An interlayer exciton in a magnetic field

The carriers' planes are d = 1 apart, so v = 1/√(r² + 1). In excitonic units the relative motion in the continuum plane has H = −½∇² + V, with V = −v + 0.0078125r² for equal masses and zero pseudomomentum in a field B = 0.25. Enclose E, the third level with angular momentum m = 1.

Bounds are rounded outwards (lower ones down, upper ones up), and coefficients so as to lower each tangent and raise the parabola. Gaps and percentages come from the printed numbers.

On radial functions, with measure r dr, H = −½(d²/dr² + (1/r)d/dr) + 0.5/r² + V. Near 0, v ≈ 1 − 0.5r², and far out v ≈ 1/r − 0.5/r³. Since V ≥ −1/r, the Coulomb level with two nodes, n = 7/2, gives E ≥ −1²/(2·3.5²) = −2/49. V is convex in 1/r, so it lies above its tangent at r = 4.7, 0.5087 − 2.558/r. Hence E ≥ 0.5087 − 2.558²/(2·3.5²) ≥ 0.2416. V is concave in r², so it lies below the parabola −0.2198 + 0.009421r² that touches at r = 6.7. Its frequency is ω = √0.018842, so E ≤ −0.2198 + 6ω ≤ 0.6038.

Some values, each from the unrounded v:
r | r·v | V | tangent | parabola
0.2 | 0.196 | −0.980 | −12.3 | −0.219
0.6 | 0.514 | −0.855 | −3.75 | −0.216
1 | 0.707 | −0.699 | −2.05 | −0.210
3 | 0.949 | −0.246 | −0.344 | −0.135
4 | 0.970 | −0.118 | −0.131 | −0.0691
6 | 0.986 | 0.117 | 0.0824 | 0.119
9 | 0.994 | 0.522 | 0.224 | 0.543
10 | 0.995 | 0.682 | 0.253 | 0.722
30 | 0.999 | 7.00 | 0.423 | 8.26

Temple's E ≥ ⟨H⟩ − variance/(ρ − ⟨H⟩) needs a floor ρ under all but three levels of m = 1. The tangent at r = 5.5, with n = 9/2, gives 0.7032 − 3.552²/(2·4.5²) ≥ 0.3916, which is below E. Counting nodes in a staircase below V gives ρ = 0.782.

Lehmann's and Ritz's bounds from r (1 + αr)exp(−αr), with a geometric sequence of α chosen afresh in each row. The moments (uncertified) are Ritz's, and the variance is that of the mixture with the highest Temple bound. Gaps are relative to the last ⟨v⟩.
functions | first α | ratio | ⟨r⟩ | ⟨v⟩ | variance | lower | upper | gap/⟨v⟩ | seconds, given the α
3 | 0.63 | 1.3 | 6.58 | 0.255 | 0.057 | 0.24 | 0.64 | 1.7 | 0.01
4 | 0.7 | 1.3 | 6.71 | 0.220 | 0.034 | 0.41 | 0.58 | 0.74 | 0.01
5 | 0.9 | 1.2 | 6.07 | 0.233 | 0.014 | 0.488 | 0.541 | 0.23 | 0.01
7 | 0.7 | 1.2 | 6.06 | 0.228 | 0.0041 | 0.516 | 0.530 | 0.061 | 0.02
10 | 0.5 | 1.2 | 5.94 | 0.229 | 6.9e-4 | 0.5228 | 0.5251 | 0.010 | 0.02
14 | 0.7 | 1.2 | 5.95 | 0.229 | 1.6e-4 | 0.52431 | 0.52476 | 0.0020 | 0.03
19 | 0.3 | 1.2 | 5.95 | 0.229 | 3.6e-5 | 0.524639 | 0.524711 | 3.1e-4 | 0.04

So 0.524639 ≤ E ≤ 0.524711. Half of the variance comes from r < 10 with three functions, and from r < 10 with 19. Relative to ⟨v⟩, the earlier lower bounds fall short of the best upper one by 247% (Coulomb) and 124% (tangent).

Varying B:
B | tangent | parabola | lower | upper
0.0875 | 0.0299 | 0.1745 | 0.11566 | 0.11577
0.175 | 0.1391 | 0.4017 | 0.32961 | 0.32976
0.25 | 0.2416 | 0.6038 | 0.52463 | 0.52472
0.35 | 0.3846 | 0.8788 | 0.79251 | 0.79307
0.7 | 0.914 | 1.864 | 1.7658 | 1.7673